Lowest energy at 5/2 flux quanta per cell in a square lattice with plane group p4

A spinless charge in the infinite plane has H = (−i∇ − A)² + V, with

V = −0.1 C₁ + 0.2 C₂ + 0.1 C₃ − 0.05 C₄
C₁ = cos x + cos y
C₂ = cos x cos y
C₃ = cos(2x + y) + cos(x − 2y)
C₄ = cos(2x − y) + cos(x + 2y)

Lengths are in units of a/2π and energies of (2πħ/a)²/2m, for a square of side a. Reciprocal vectors G = (h, j) have integer entries, and |G|² = h² + j². The field B = curl A is uniform, and B times the cell's area is 2π × 5/2. Bound the bottom E₀ of the spectrum.

Bounds are rounded outwards (lower ones down, upper ones up) unless marked ≈, and the factors exp(−X/2) and √(1 − exp(−X)) below are rounded up. Percentages come from the printed numbers.

The cell's area is 4π², so B ≈ 0.3978874, and without V the Landau levels are (2n + 1)B. Term by term V ≥ −(0.1×2 + 0.2×1 + 0.1×2 + 0.05×2) = −0.7, and subdividing the cell proves V ≥ v = −0.34. Hence E₀ ≥ B + v ≥ 0.0578. By the diamagnetic inequality, E₀ is also at least its value with no field, which plane waves put above −0.0161. To mix the two, let K = (−i∇ − A)² ≥ B and write H = 0.9K + (0.1K + V). The bracket is at least the bottom of −0.1∇² + V, which plane waves put above −0.0936. So E₀ ≥ 0.9B − 0.0936 ≥ 0.2644, better than either.

Let P project on the lowest Landau level. It turns a wave exp(iG·r) into exp(−X/2) times a unitary, with X = |G|²/2B. These are the waves of V and V²:

wave | G² | sum of coefficients' sizes ≤ | X | exp(−X/2) ≤
C₁ | 1 | 2 | 1.257 | 0.534
C₂ | 2 | 1 | 2.513 | 0.285
C₃ | 5 | 2 | 6.28 | 0.044
C₄ | 5 | 2 | 6.28 | 0.044
C₅ = cos 2x + cos 2y | 4 | 2 | 5.0265 | 0.082
C₇ = cos 3x + cos 3y | 9 | 2 | 11.3 | 0.004
C₈ = cos(3x + y) + cos(x − 3y) | 10 | 2 | 12.6 | 0.002
C₉ = cos(3x − y) + cos(x + 3y) | 10 | 2 | 12.6 | 0.002
C₁₀ = cos(3x + 2y) + cos(2x − 3y) | 13 | 2 | 16.3 | 0.001
C₁₁ = cos(3x − 2y) + cos(2x + 3y) | 13 | 2 | 16.3 | 0.001
C₁₂ = cos 4x + cos 4y | 16 | 2 | 20.1 | 0.001
C₁₃ = cos 3x cos 3y | 18 | 1 | 22.6 | 0.001
C₁₄ = cos(4x + 2y) + cos(2x − 4y) | 20 | 2 | 25.1 | 0.001
C₁₅ = cos(4x − 2y) + cos(2x + 4y) | 20 | 2 | 25.1 | 0.001

So ‖PVP‖ ≤ 0.2×0.534 + 0.2×0.285 + 0.2×0.044 + 0.1×0.044 = 0.177. Each wave leaks out of the level with amplitude √(1 − exp(−X)), so the squared coupling to higher levels is at most (0.2×0.846 + 0.2×0.959 + 0.2×1 + 0.1×1)² ≤ 0.4370. It's also at most ‖PV²P‖, and
V² = 0.0325 − 0.015 C₁ − 0.015 C₃ + 0.005 C₅ + 0.005 C₇ − 0.0075 C₈ + 0.015 C₉ + 0.01 C₁₀ − 0.005 C₁₁ − 0.005 C₁₂ − 0.01 C₁₃ + 0.005 C₁₄ + 0.00125 C₁₅
makes that at most 0.0325 + 0.03×0.534 + 0.03×0.044 + 0.01×0.082 + 0.01×0.004 + 0.015×0.002 + 0.03×0.002 + 0.02×0.001 + 0.01×0.001 + 0.01×0.001 + 0.01×0.001 + 0.01×0.001 + 0.0025×0.001 ≤ 0.0509. The two blocks of H are at least B − 0.177 ≥ 0.22088 and 3B + v ≥ 0.85366. The 2×2 matrix with that diagonal and squared coupling 0.0509 gives E₀ ≥ 0.1486, which is no improvement. From above, the level's Gaussian state damps each wave by exp(−X). Centred at (0, 0)π, where C₁ ≈ 2.00, C₂ ≈ 1.00, C₃ ≈ 2.00 and C₄ ≈ 2.00, it gives E₀ ≤ 0.3574.

The unitaries for (1, 0) and (0, 1) commute up to exp(±2πi × 2/5), so they reduce to 5×5 clock and shift matrices, times phases exp(iθ₁) and exp(iθ₂). Now let P keep N levels. At each θ, Ritz's method gives an upper bound. Any E < (2N + 1)B + v is a lower one if no eigenvalue falls below it on subtracting [PV²P − (PVP)²]/[(2N + 1)B + v − E] (Schur). The best state's energy is stationary in θ, so a grid of half-spacing δ misses it by at most ½Σ|V(G)|(|h| + |j|)²δ² ≈ 1.85δ², an allowance that the lower bounds include.

N | (2N + 1)B + v | E₀ ≥ | E₀ ≤ | width/(B − E₀) | allowance for θ | time
1 | 0.85 | 0.2932 | 0.3312 | 52% | 0.00025 | 2.3 s
2 | 1.65 | 0.3150 | 0.3306 | 22% | 0.00025 | 2.7 s
4 | 3.24 | 0.3230 | 0.3290 | 8.3% | 0.00025 | 3.2 s
8 | 6.42 | 0.3249 | 0.3261 | 1.7% | 0.00025 | 8.2 s
20 | 15.97 | 0.32507 | 0.32533 | 0.36% | 0.00025 | 29 s

So 0.32507 ≤ E₀ ≤ 0.32533, and the lattice lowers the energy by between 0.07255 and 0.07282. The table's percentages take B − E₀ as 0.07255. The lowest level's upper bound alone finds 92% of the proved 0.07255. At other fields:

flux quanta | B | E₀ | B − E₀
0 | 0 | [−0.0161, −0.0160] | [0.0160, 0.0161]
2 | 0.31831 | [0.2470, 0.2472] | [0.0711, 0.0714]
5/2 | 0.3978874 | [0.32507, 0.32533] | [0.07255, 0.07282]
6 | 0.95493 | [0.8350, 0.8353] | [0.1196, 0.1200]